Deep tunnelling of CD₃ in 1-methylbenzimidazole

The CD₃ group of 1-methylbenzimidazole (SMILES Cn1cnc2ccccc21) turns about its C–N bond. In cm⁻¹, on 2π-periodic functions,

H = −2.69 d²/dφ² + V, V = 409(1 − cos 3φ)/2 − 26(1 − cos 6φ)/2.

V was fitted to MP2/def2-TZVP energies along a relaxed scan, and F = 2.69 comes from the reduced moment of inertia; the rounded numbers define H.

The ground state, of energy E₀, has period 2π/3. The lowest level whose state gains a phase exp(2πi/3) over that angle lies higher by δ. Bound δ without subtracting two energies. All claims are about this model, not about experiment.

Bounds on E₀, δ and the integrals M and R are rounded outwards (lower ones down, upper ones up), but the tabulated q± and ψ± to the nearest. Ratios, percentages and bounds on δ come from the printed numbers.

Put θ = 3φ, let ψ be the ground state, and write M = ∫ψ² dθ and R = ∫ψ⁻² dθ over one period. Write the other state as fψ, with f(θ + 2π) = exp(2πi/3)f(θ). Then δ = min 24.21∫ψ²|f′|²/∫ψ²|f|². Over any period f changes by √3|f|, so by Cauchy–Schwarz 3|f|² ≤ R∫ψ²|f′|², and δ ≥ 72.63/(MR). Since 4·26 < 409, V rises all the way from θ = 0 to π, and ψ falls. Now try f = 1 + (exp(2πi/3) − 1)t, with t(θ) = R⁻¹∫₀^θ ψ⁻². It has |f|² = 1 − 3t(1 − t), and ψ²t ≤ θ/R up to π, so ∫ψ²|f|² ≥ M − 3π²/R and δ ≤ 72.63/(MR − 3π²).

A rough E₀ is enough. With c = cos θ, exp(1.7c) has local energy 108.5331 − 163.343c + 95.9669c² ≥ 39, which is Barta's lower bound. The state cos^6(θ/2) has ⟨c⟩ = 6/7 and energy 24.21·6²/44 + 409/14 − 26·13/(7·8) ≈ 19.81 + 29.21 − 6.04. So 39 ≤ E₀ ≤ 43.

Start at the barrier top with ψ = 1, ψ′ = 0, and follow ψ″ = qψ, q = (V − E₀)/24.21, into the well. By Sturm's comparison a larger q makes ψ larger. On 8 steps of 22.5°, use q₊ = (max V − 39)/24.21 or q₋ = (min V − 43)/24.21, with values of ψ± at each step's end:

θ | V | q₋ | q₊ | ψ₋ | ψ₊
180° to 157.5° | 409.0 to 389.6 | 14.32 | 15.28 | 2.32 | 2.43
157.5° to 135° | 389.6 to 336.1 | 12.11 | 14.48 | 9.03 | 10.5
135° to 112.5° | 336.1 to 260.6 | 8.987 | 12.27 | 31.4 | 43.2
112.5° to 90° | 260.6 to 178.5 | 5.597 | 9.152 | 89.1 | 152
90° to 67.5° | 178.5 to 104.0 | 2.522 | 5.762 | 199 | 436
67.5° to 45° | 104.0 to 46.9 | 0.1610 | 2.687 | 342 | 987
45° to 22.5° | 46.9 to 11.8 | −1.290 | 0.3262 | 451 | 1730
22.5° to 0° | 11.8 to 0.0 | −1.776 | −1.125 | held | 2340

The first entries are cosh(3.784π/8) and cosh(3.909π/8). ψ₋ is held constant from the step on which it would turn down, since the true ψ keeps rising. Integrating exactly, M ≤ 2∫ψ₊² ≤ 5310000 and R ≤ 2∫ψ₋⁻² ≤ 0.532, which already proves δ ≥ 2.57×10⁻⁵ cm⁻¹. The table refines the steps, and its starred rows use 42.744 ≤ E₀ ≤ 42.746, from 9 plane waves and a Schur complement.

steps | M | R | δ | upper/lower | time
8 | [365000, 5310000] | [0.512, 0.532] | [2.57×10⁻⁵, 0.000389] | 15 | 2 ms
20 | [824000, 2650000] | [0.5133, 0.5205] | [5.26×10⁻⁵, 0.000172] | 3.3 | 2 ms
100 | [1230000, 1800000] | [0.5142, 0.5179] | [7.79×10⁻⁵, 0.000115] | 1.48 | 7 ms
500 | [1340000, 1670000] | [0.5145, 0.5176] | [8.40×10⁻⁵, 0.000106] | 1.26 | 40 ms
2500 | [1360000, 1640000] | [0.5145, 0.5175] | [8.55×10⁻⁵, 0.000104] | 1.22 | 200 ms
2500* | [1378000, 1390000] | [0.517280, 0.517313] | [0.00010100, 0.00010190] | 1.0089 | 200 ms
20000* | [1383100, 1384700] | [0.5172935, 0.5172989] | [0.00010139, 0.00010152] | 1.0013 | 1.4 s

At 2500 steps the rough E₀ accounts for 96% of ln(upper/lower). In the end E₀ is known to 0.002 cm⁻¹ and δ to 1.3×10⁻⁷, or 0.13% of itself; subtraction would need both levels to 9 digits (uncertified, it gives 0.00010146). Half a tunnelling period of the CD₃ group in 1-methylbenzimidazole is about 1.6×10⁻⁷ s. Mathieu's deep-well formula 145.26·√(2/π)·s^(3/4)·exp(−4√s), with s = 409/24.21 ≈ 16.8938 and the term −26(1 − cos 6φ)/2 ignored, gives 6.99×10⁻⁵, or 0.689 times the lower bound.

Gaps and ratios use the printed bounds unless stated. Intermediate decimals and uncertified values are each rounded from full precision. The final bounds are the row with 20000 steps, and the worked staircase is the first row.